Using the spin of an open shell in a 2-RDM bound: 7 electrons in 6 orbitals of the vinoxy radical with its H4–C1–C2–O dihedral at 120°

The vinoxy radical (C₂H₃O, SMILES [CH2]C=O, with its heavy atoms numbered from the left), turned about its C1–C2 bond so that the dihedral H4–C1–C2–O is 120° (from 0°). Bond lengths in Å: C1–C2 1.41; C2–O 1.23. We keep 7 electrons in 6 localized ROHF/def2-SVP orbitals of the doublet, and freeze the other 16. Filled in the mean field: 1 = σ(C1–C2), 2 = π(C2–O), 3 = p(O). Half filled: 4 = p(C1). Empty: 5 = π*(C2–O), 6 = σ*(C1–C2).

H = Σ h_pq E_pq + ½ Σ (pq|rs)(E_pq E_rs − δ_qr E_ps), where E_pq = a_p†a_q + b_p†b_q, and a and b annihilate up and down electrons. Our bounds are for this finite model, defined by these rounded integrals, with h_pq = h_qp, (pq|rs) = (qp|rs) = (rs|pq) and all others zero. Repulsion integrals under 10 were replaced by their mean field. All energies are in millihartree.
h11 = −3413, h22 = −3186, h33 = −3242, h44 = −2335, h55 = −2773, h66 = −2265, h12 = −1, h13 = 82, h14 = −50, h16 = 153, h23 = 2, h24 = 71, h25 = 168, h34 = −35, h36 = 42, h45 = −150, h46 = −2, h56 = −3
(11|11) = 759, (11|22) = 360, (11|33) = 306, (11|44) = 482, (11|55) = 458, (11|66) = 668, (22|22) = 573, (22|33) = 578, (22|44) = 263, (22|55) = 513, (22|66) = 369, (33|33) = 755, (33|44) = 245, (33|55) = 480, (33|66) = 324, (44|44) = 523, (44|55) = 310, (44|66) = 469, (55|55) = 550, (55|66) = 464, (66|66) = 646
(12|12) = 12, (14|14) = 41, (15|15) = 25, (16|16) = 147, (23|23) = 26, (24|24) = 13, (25|25) = 148, (35|35) = 13, (36|36) = 16, (45|45) = 21, (46|46) = 27, (56|56) = 28
(11|13) = 17, (11|24) = 31, (11|25) = 94, (11|34) = −10, (11|36) = 36, (11|45) = −11, (22|13) = −13, (22|14) = 11, (22|16) = −66, (22|24) = −41, (22|25) = −86, (22|34) = 18, (22|36) = −30, (22|45) = 51, (33|13) = −16, (33|14) = 14, (33|16) = −47, (33|24) = −55, (33|25) = −153, (33|34) = 30, (33|36) = −63, (33|45) = 53, (44|13) = 15, (44|16) = 87, (44|24) = 28, (44|25) = 30, (44|34) = −11, (44|36) = 24, (44|45) = −49, (55|16) = −91, (55|24) = −15, (55|25) = 14, (55|45) = 39, (66|13) = 12, (66|16) = −11, (66|24) = 25, (66|25) = 86, (66|36) = 32, (66|45) = −13
(12|14) = 11, (12|15) = 15, (12|56) = −16, (13|16) = 14, (14|46) = 27, (14|56) = −14, (15|26) = −13, (15|56) = −23, (16|25) = −34, (16|45) = −34, (23|35) = −17, (24|25) = 35, (24|36) = 10, (24|45) = −10, (25|34) = −12, (25|36) = 35, (25|45) = −14, (26|56) = 13

How cheaply can we narrow the window on the energy E of the lowest doublet, and how much comes from its spin alone? The variational 2-RDM (two-electron reduced density matrix) lower bound, or bootstrap, is a semidefinite program. Its unknowns are the one- and two-body moments (expectation values), and it minimizes ⟨H⟩ under conditions that the true state meets. The moments that it finds, the minimizer, need not be those of any state. They can be taken real, and averaged over spin rotations. For an open shell, averaging over rotations makes the program smaller but the bound weaker. We start with the sum rules ⟨N⟩ = 7, ⟨E_pq N⟩ = 7⟨E_pq⟩ and ⟨S²⟩ = ¾, and with ⟨O†O⟩ ≥ 0 for every O that removes two electrons (the P condition), adds two (Q) or moves one (G). Our plan from the start is to take the state with Sz = S in place of the average over rotations. In the first step we compare that with some cheap conditions, and then we set a target for the gap. At each later step we try further conditions, going on to larger ones, up to a limit, if none gains much. We shortlist them by their results, and from that list keep the cheapest that meets the target, or else the cheapest that gains at least three quarters as much as the best.

For orbital 1, say, α1 = a1†a1, β1 = b1†b1, α1′ = 1 − α1, n1 = E11, m1 = 2 − n1, S1 is its spin, and z1, s1 and d1 project on zero, single and double occupation. A configuration lists the number of electrons in each orbital. The upper bound comes from a trial state, here the lowest doublet eigenvector, at −13149.53. Its main configurations, with their weights rounded down, are 222100 95.3%, 202120 2.7%, 212110 0.45%, 022102 0.39%, 202210 0.29%, 211111 0.14%. Numbers are computed in floating point unless they are called proved. Proved bounds are rounded outwards. Unproved energies and gains can be off by 1 in their last digit, as we round them so that they add up. Working uses the printed numbers, an expectation value given without working uses the unrounded moments, and a 0 may be a small number rounded.

Step 1. P, Q and G give −13157.88, which leaves a gap of 8.35. We show a few of the moments, rounded, in units of 10⁻⁴. We mostly pick ones that differ a lot from the trial state's, or that a test below depends on.
moment | meaning | trial state | minimizer
d6 | σ*(C1–C2) doubly occupied | 42 | 71
z2 | π(C2–O) empty | 308 | 336
S2·S4 | spin correlation of π(C2–O) and p(C1) | 8 | 87
S2·S6 | spin correlation of π(C2–O) and σ*(C1–C2) | 1 | 6
S3·S6 | spin correlation of p(O) and σ*(C1–C2) | −13 | −31
S4·S5 | spin correlation of p(C1) and π*(C2–O) | −35 | −97
E61² | a pair from σ(C1–C2) to σ*(C1–C2) | −1275 | −1496
Against the trial state, the minimizer changes the terms of H that move no electrons by +11.1. Among the others, it saves most on moving an electron from σ(C1–C2) to σ*(C1–C2) (−3.3), then a pair from σ(C1–C2) to σ*(C1–C2) (−3.2), then two electrons from π(C2–O) and p(O) to π*(C2–O) and σ*(C1–C2) (−2.8).

In this step we search separately for inequalities that involve the total spin, and reserve up to two numbered tests for them, even if other kinds of test promise more. To find the other numbered tests, we scan thousands of simple inequalities and equations at the minimizer, and pick a few that it breaks, favouring short ones with a large estimated gain. For contrast, we sometimes add one that it meets.

(1) While π(C2–O) holds one electron, the other orbitals have spin 0 or 1, to make ½ in all. Then S2·S = ½(S² + S2² − (S − S2)²) is ¾ or −¼. So S2·S ≤ ¾ s2.
⟨S2·S⟩ = ⟨¾ s2 + S1·S2 + S2·S3 + S2·S4 + S2·S5 + S2·S6⟩ = ¾(107) + (−9) + 0 + 87 + (−25) + 6 ≈ 139
⟨¾ s2 − S2·S⟩ = ¾(107) − 139 ≈ −59, which is impossible. The trial state gives 21.6. Mixing in 59/80.6 ≈ 73% of the trial state would repair it, so alone it can close at most that much of the gap.

(2) The spin of p(C1) can couple to π(C2–O) only while that holds one electron, and S2·S4 is −¾ in a singlet and ¼ in a triplet. So S2·S4 ≤ ¼ s2.
⟨¼ s2 − S2·S4⟩ = ¼(107) − 87 ≈ −60, which is impossible. The trial state gives 15.6. So alone it can close at most 60/75.6 ≈ 79% of the gap.

(3) The spin of σ*(C1–C2) can't pair fully with σ(C1–C2), p(O) and π*(C2–O) at once. They have spin j ≤ 3/2, and its product with a spin ½ is at least −(j + 1)/2. So S6·(S1 + S3 + S5) ≥ −(5/4) s6.
⟨(5/4) s6 + S1·S6 + S3·S6 + S5·S6⟩ = (5/4)(28) + (−11) + (−31) + (−12) = −19, which is impossible. The trial state gives 37. So alone it can close at most 19/56 ≈ 34% of the gap.

Erdahl's T2 condition is ⟨O†O + OO†⟩ ≥ 0 for any sum O of products of a creator followed by two annihilators. The three-body terms cancel. Braces limit O to some orbitals. Three sets in braces give the orbitals for each of O's three factors. We can ask that a few orbitals have a positive reduced density matrix, with only the electron numbers and spins that the other orbitals can complete. Its higher moments are new unknowns, shared with any other condition on those orbitals.
A condition's cost is its number of Lagrange multipliers: one for an equation or inequality, and r(r + 1)/2 for each spin block with r rows, which makes 2034 for P, Q and G. Its least eigenvalue is that of its matrix at the current minimizer, in the moments' units, with a row for each distinct product of operators. Its gain is the rise in the bound when we add it and solve again. A density matrix has a row for each allowed state. Higher moments are chosen to make the least eigenvalue as large as possible, even where kept conditions share them.
Instead of averaging over rotations, we can take the member |ψ⟩ of the multiplet with Sz = S. Its up and down moments are then separate unknowns, the sum rules say that N↑ − 4, N↓ − 3 and S₊ = Σ a_p†b_p annihilate it, and each block has one change in Sz instead of one spin.
To search for good orbitals for a type of condition, we estimate the gains of many choices, solve with up to three of the most promising, and list the best. Other candidates may just take the orbitals of a numbered test. In all we solve with 16 conditions, and list 11.
condition | cost | least eigenvalue | gain
(3) alone | 1 | – | 0.13
(2) alone | 1 | – | 0.14
(1) alone | 1 | – | 0.13
(1) for every choice of orbitals | 6 | – | 0.13
(2) for every choice of orbitals | 30 | – | 0.29
density matrices of {1,3,6}, {1,4,6}, {1,5,6} and {2,4,5} | 416 | −12 | 3.87
T2 on {1,4,6} | 423 | −44 | 1.46
density matrix of {1,4,5,6} | 846 | −1.5 | 4.55
density matrix of {1,3,5,6} | 846 | −1.1 | 2.35
T2 on {1,2,4,5}†{1,6}{3,5,6} | 1200 | −46 | 2.81
P, Q and G for Sz = S | 5772 | – | 4.65
Taking Sz = S gains most in this table, but we put a low cap on the others' cost. Adding all of T1 instead, as defined below, would gain 5.54 at a cost of 2695. As planned, we take Sz = S from now on, and the gap falls to 3.70. We set a target of 0.7.

Step 2. The unit is now 10⁻⁵.
moment | meaning | trial state | minimizer
m3 | holes in p(O) | 268 | 757
m1n6 | holes in σ(C1–C2) times electrons in σ*(C1–C2) | 1971 | 2633
α3 − β3 | spin density of p(O) | 47 | 421
α4 − β4 | spin density of p(C1) | 98853 | 98191
E61² | a pair from σ(C1–C2) to σ*(C1–C2) | −12750 | −14370

(4) In a doublet, the spins of σ(C1–C2) and σ*(C1–C2) are correlated equally along every axis, since 3 S1z S6z − S1·S6 has spin 2, which can't couple ½ to ½.
⟨3 S1z S6z − S1·S6⟩ = ⟨−½ α1′α6 + ½ β1′α6 + ½ α1′β6 + a1†b6†b1a6 − ½ β1′β6⟩ = −½(690) + ½(665) + ½(587) + 28 − ½(691) = −36.5, which is impossible.

(5) X = α6 + β6 − β1′ takes integer values, so X(X − 1) ≥ 0.
⟨½X(X − 1)⟩ = ⟨β1′ − β1′α6 − β1′β6 + α6β6⟩ = 744 − 665 − 691 + 576 = −36, which is impossible. The trial state gives 23.2. So alone it can close at most 36/59.2 ≈ 61% of the gap.

T1 is like T2, but for products of three annihilators.
(6) This tests the amplitude for moving a pair from π(C2–O) to π*(C2–O) with the T1 operators u = b1a6b6, v = b1a5b5 and w = b1a2b2, writing (u,v) for ⟨u†v + vu†⟩.
(u,u) = ⟨β1α6β6 + β1′α6′β6′⟩ = ⟨β1′ − β1′α6 − β1′β6 + α6β6⟩ = 744 − 665 − 691 + 576 = −36, which is already impossible
(v,v) = ⟨β1α5β5 + β1′α5′β5′⟩ = ⟨β1′ − β1′α5 − β1′β5 + α5β5⟩ = 744 − 407 − 316 + 3030 = 3051
(w,w) = ⟨β1α2β2 + β1′α2′β2′⟩ = ⟨1 − β1′ − α2′ − β2′ + β1′α2′ + β1′β2′ + α2′β2′⟩ = 100000 − 744 − 3311 − 4080 + 187 + 272 + 3137 = 95461
(u,v) = ⟨a6†b6†b5a5⟩ = −46
(u,w) = ⟨a6†b6†b2a2⟩ = 1574
(v,w) = ⟨a5†b5†b2a2⟩ = −16348
For O = 10u − 5v − w, (O,O) = 100(−36) + 25(3051) + 95461 − 100(−46) − 20(1574) + 10(−16348) = −22224, which is impossible. The trial state gives 10304. So alone it can close at most 22224/32528 ≈ 68% of the gap.

Spin-resolved P, Q and G count only the part of O|ψ⟩ whose spin equals its Sz = M ≥ 0. With O′ = [S₊, O] and O″ = [S₊, O′], its squared norm is ⟨O†O⟩ − ⟨O′†O′⟩/(2M + 2) + ⟨O″†O″⟩/(2(2M + 2)(2M + 3)). The quadrupole sum rules say that all two-body operators of spin 2 have zero expectation in a doublet.
We solve with 17 conditions, and list 12.
condition | cost | least eigenvalue | gain
(5) alone | 1 | – | 0.03
(6) alone | 1 | – | 0.18
(5) for every choice of orbitals | 30 | – | 0.03
T2 on {1,6} | 116 | −14 | 0.01
quadrupole sum rules | 120 | – | 0.33
density matrix of {1,5,6} | 218 | – | 0.77
T2 on {2,4,5}†{1,6}{1,6} | 252 | −155 | 0.52
T1 on {1,2,5,6} | 620 | −205 | 0.68
T1 on {1}{2,3,5,6}{1,2,3,5,6} | 744 | −227 | 0.92
spin-resolved Q | 786 | −138 | 0.20
spin-resolved P | 786 | −94 | 0.02
spin-resolved G | 3294 | −238 | 0.53
We keep the density matrix of {1,5,6}, and the gap falls to 2.93.

Step 3. The unit is now 10⁻⁴.
moment | meaning | trial state | minimizer
m3 | holes in p(O) | 27 | 78
m1n5 | holes in σ(C1–C2) times electrons in π*(C2–O) | 33 | 110
α3 − β3 | spin density of p(O) | 5 | 45
α4 − β4 | spin density of p(C1) | 9885 | 9819
E61² | a pair from σ(C1–C2) to σ*(C1–C2) | −1275 | −1382

(7) In a doublet, the spins of π(C2–O) and p(O) are correlated equally along every axis, since S2·S3 − 3 S2z S3z has spin 2, which can't couple ½ to ½.
⟨S2·S3 − 3 S2z S3z⟩ = ⟨−½ α2′α3′ + ½ β2′α3′ + ½ α2′β3′ − a2†b3†b2a3 − ½ β2′β3′⟩ = −½(5) + ½(5) + ½(11) − 0 − ½(22) = −5.5, which is impossible.

(8) W = 3 S3·S6 − 5 S2·S6 vanishes unless σ*(C1–C2) has an unpaired electron. If only orbital 3 has one too, W ≥ −9/4, and if only 2 has, W ≥ −5/4. If both have, W is −½ in the quartet and −3 or 4 in the doublets. So W ≥ −3 s6.
⟨3 s6 + 3 S3·S6 − 5 S2·S6⟩ = 3(39) + 3(−15) − 5(4) = 52, so it holds. The trial state gives 106.

We solve with 19 conditions, and list 12. From a long list like this one we also drop some at random, but never the best of all.
condition | cost | least eigenvalue | gain
T1 on {1,6}{1,6}{2,5} | 116 | −12 | 0.23
T2 on {1,2} | 116 | 6.7 | 0.00
quadrupole sum rules | 120 | – | 0.29
density matrix of {1,4,6} | 218 | – | 0.26
T2 on {2,5}†{1}{1,3,6} | 230 | −18 | 0.36
T1 on {1}{2,3,5,6}{1,2,3,5,6} | 744 | −16 | 0.47
spin-resolved P | 786 | −14 | 0.07
spin-resolved Q | 786 | −9.1 | 0.16
T2 on {1,2,4,5}†{1,6}{1,5,6} | 2136 | −16 | 0.45
T1 on {1,5,6}{1,2,4,5}{1,2,4,6} | 2462 | −25 | 0.99
T1 on {1,2,4,5,6} | 2660 | −25 | 1.03
spin-resolved G | 3294 | −18 | 0.48
The last addition has raised the gain of spin-resolved P from 0.02 to 0.07. We keep T1 on {1,5,6}{1,2,4,5}{1,2,4,6}, and the gap falls to 1.94.

Step 4.
moment | meaning | trial state | minimizer
m3 | holes in p(O) | 27 | 72
m1n6 | holes in σ(C1–C2) times electrons in σ*(C1–C2) | 197 | 225
α3 − β3 | spin density of p(O) | 5 | 40
α4 − β4 | spin density of p(C1) | 9885 | 9835
E52E63 | electrons from π(C2–O) to π*(C2–O) and from p(O) to σ*(C1–C2) | −729 | −937
Against the trial state, the minimizer changes the terms of H that move no electrons by +3.62. Among the others, it saves most on moving two electrons from π(C2–O) and p(O) to π*(C2–O) and σ*(C1–C2) (−1.46), then a pair from σ(C1–C2) to σ*(C1–C2) (−0.76), then two electrons from σ(C1–C2) and π(C2–O) to π*(C2–O) and σ*(C1–C2) (−0.46).

(9) This tests the amplitude for moving two electrons from p(O) and π*(C2–O) to π(C2–O) and σ*(C1–C2) with the T1 operators u = b1a2b6, v = b1b3a5, w = a1b1b5 and x = a2b4b6.
(u,u) = ⟨β1α2β6 + β1′α2′β6′⟩ = ⟨β6 + β1′α2′ − β1′β6 − α2′β6⟩ = 68 + 15 − 60 − 12 = 11
(v,v) = ⟨β1β3α5 + β1′β3′α5′⟩ = ⟨α5 + β1′β3′ − β1′α5 − β3′α5⟩ = 381 + 26 − 27 − 31 = 349
(w,w) = ⟨α1β1β5 + α1′β1′β5′⟩ = ⟨β5 + α1′β1′ − α1′β5 − β1′β5⟩ = 348 + 49 − 15 − 23 = 359
(x,x) = ⟨α2β4β6 + α2′β4′β6′⟩ = ⟨α2′ − α2′β4 − α2′β6 + β4β6⟩ = 328 − 40 − 12 + 21 = 297
(u,v) = ⟨−a2†b6†b3a5⟩ = −68
(u,w) = ⟨−a2†b6†b5a1⟩ = −41
(u,x) = ⟨b4†b1α2′ − b4†b1β6⟩ = 22 − 1 = 21
(v,w) = ⟨a5†b3†b5a1⟩ = 6
(v,x) = 0
(w,x) = 0
For O = 11u + 2v + w − x, (O,O) = 121(11) + 4(349) + 359 + 297 + 44(−68) + 22(−41) − 22(21) + 4(6) − 4(0) − 2(0) = −949, which is impossible. The trial state gives 627. So alone it can close at most 949/1576 ≈ 60% of the gap.

We solve with 19 conditions, and list 12.
condition | cost | least eigenvalue | gain
(9) alone | 1 | – | 0.04
quadrupole sum rules | 120 | – | 0.16
density matrix of {1,3,6} | 218 | – | 0.29
spin-resolved Q | 786 | −7.3 | 0.11
spin-resolved P | 786 | −6.9 | 0.02
T1 on {1,4}{5,6}{1,2,3} | 1166 | −11 | 0.10
T2 on {2,4,5}†{1,3,6}{1,3,6} | 1422 | −13 | 0.36
T1 on {1,2,3,5,6} | 2660 | −12 | 0.48
T1 on {1,2,4,5,6} | 2660 | −2.2 | 0.04
spin-resolved G | 3294 | −10 | 0.24
T1 on {1,4,6}{1,2,3,6}{2,3,4,5,6} | 6386 | −17 | 0.83
T2 on {1,2,4,5}†{1,3,6}{1,3,5,6} | 7740 | −15 | 0.62
The last addition has cut the gain of T1 on {1,2,4,5,6} from 1.03 to 0.04. We keep T1 on {1,4,6}{1,2,3,6}{2,3,4,5,6}, and the gap falls to 1.11.

Step 5. The unit is now 10⁻⁵.
moment | meaning | trial state | minimizer
m3n6 | holes in p(O) times electrons in σ*(C1–C2) | 208 | 493
α3 − β3 | spin density of p(O) | 47 | 226
α4 − β4 | spin density of p(C1) | 98853 | 98475
S3·S4 | spin correlation of p(O) and p(C1) | −6 | −123
E62E53 | electrons from π(C2–O) to σ*(C1–C2) and from p(O) to π*(C2–O) | 4109 | 5061

(10) X = m1 + m3 − n6, or 4 less the electrons in σ(C1–C2), p(O) and σ*(C1–C2), takes integer values, so X² ≥ X.
⟨X⟩ = ⟨m1 + m3 − n6⟩ = 466
⟨X²⟩ = ⟨α1′ + β1′ + α3′ + β3′ + α6 + β6 + 2 α1′β1′ + 2 α1′α3′ + 2 β1′α3′ + 2 α1′β3′ + 2 β1′β3′ − 2 α1′α6 − 2 β1′α6 − 2 α1′β6 − 2 β1′β6 + 2 α3′β3′ − 2 α3′α6 − 2 β3′α6 − 2 α3′β6 − 2 β3′β6 + 2 α6β6⟩ = 360
⟨½X(X − 1)⟩ = ½(360) − ½(466) = −53, which is impossible. The trial state gives 28.8. So alone it can close at most 53/81.8 ≈ 65% of the gap.

(11) In a doublet, the spins of σ(C1–C2) and p(C1) are correlated equally along every axis, since S1·S4 − 3 S1z S4z has spin 2, which can't couple ½ to ½.
⟨S1·S4 − 3 S1z S4z⟩ = ⟨½ α1′α4 − ½ β1′α4 − ½ α1′β4 − a1†b4†b1a4 + ½ β1′β4⟩ = ½(511) − ½(566) − ½(113) − 55 + ½(250) = −14, which is impossible.

T2′ extends T2 by letting each of its two squares add its own single annihilators, on any of the same orbitals, to O.
We solve with 17 conditions, and list 12.
condition | cost | least eigenvalue | gain
(10) alone | 1 | – | 0.03
(10) for every choice of orbitals | 20 | – | 0.03
quadrupole sum rules | 120 | – | 0.10
density matrix of {1,2,3} | 218 | – | 0.00
spin-resolved P | 786 | −1.7 | 0.01
spin-resolved Q | 786 | −16 | 0.03
spin-resolved G | 3294 | −50 | 0.10
T2 on {1,2,3,5,6}†{2,4}{1,2,4,5} | 7960 | −42 | 0.04
all of T1 | 8610 | −61 | 0.27
T2′ on {1,2,4,5,6}†{1,3,5,6}{1,3,5,6} | 15936 | −67 | 0.29
T2 on {1,2,3,4,5,6}†{1,6}{1,2,3,5,6} | 20988 | −73 | 0.35
T2 on {1,2,3,4,5,6}†{1,2,5,6}{1,2,4,5,6} | 45480 | −129 | 0.61
We keep T2 on {1,2,3,4,5,6}†{1,2,5,6}{1,2,4,5,6}, and the gap falls to 0.50.

That meets the target. All three spin-resolved conditions and the quadrupole sum rules, in place of our additions, would leave 2.83. Leaving out each addition in turn would lose 0.00, 0.00, 0.17 and 0.61. So T1 on {1,4,6}{1,2,3,6}{2,3,4,5,6}, the costliest that the target can spare, could now be dropped, which would save 6386 and leave a gap of 0.67. For comparison, P, Q and G for Sz = S would leave 0.86 with all of T1 at a cost of 8610, or 0.03 with all of T2′ at a cost of 109632.

For the conditions that we kept, the Lagrange multipliers write H as a constant plus terms with nonnegative expectation values (a sum-of-squares certificate, too long to print). Rounding them and the trial state, checking in exact arithmetic and rounding the result outwards proves −13150.03 ≤ E ≤ −13149.52.
Evaluating the certificate in the trial state shows where the remaining gap is, rounded so as to add up: 0.02 in P, 0.06 in Q, 0.14 in G, 0.09 in T1 on {1,4,6}{1,2,3,6}{2,3,4,5,6} and 0.19 in T2 on {1,2,3,4,5,6}†{1,2,5,6}{1,2,4,5,6}. The other conditions have under 0.01 each.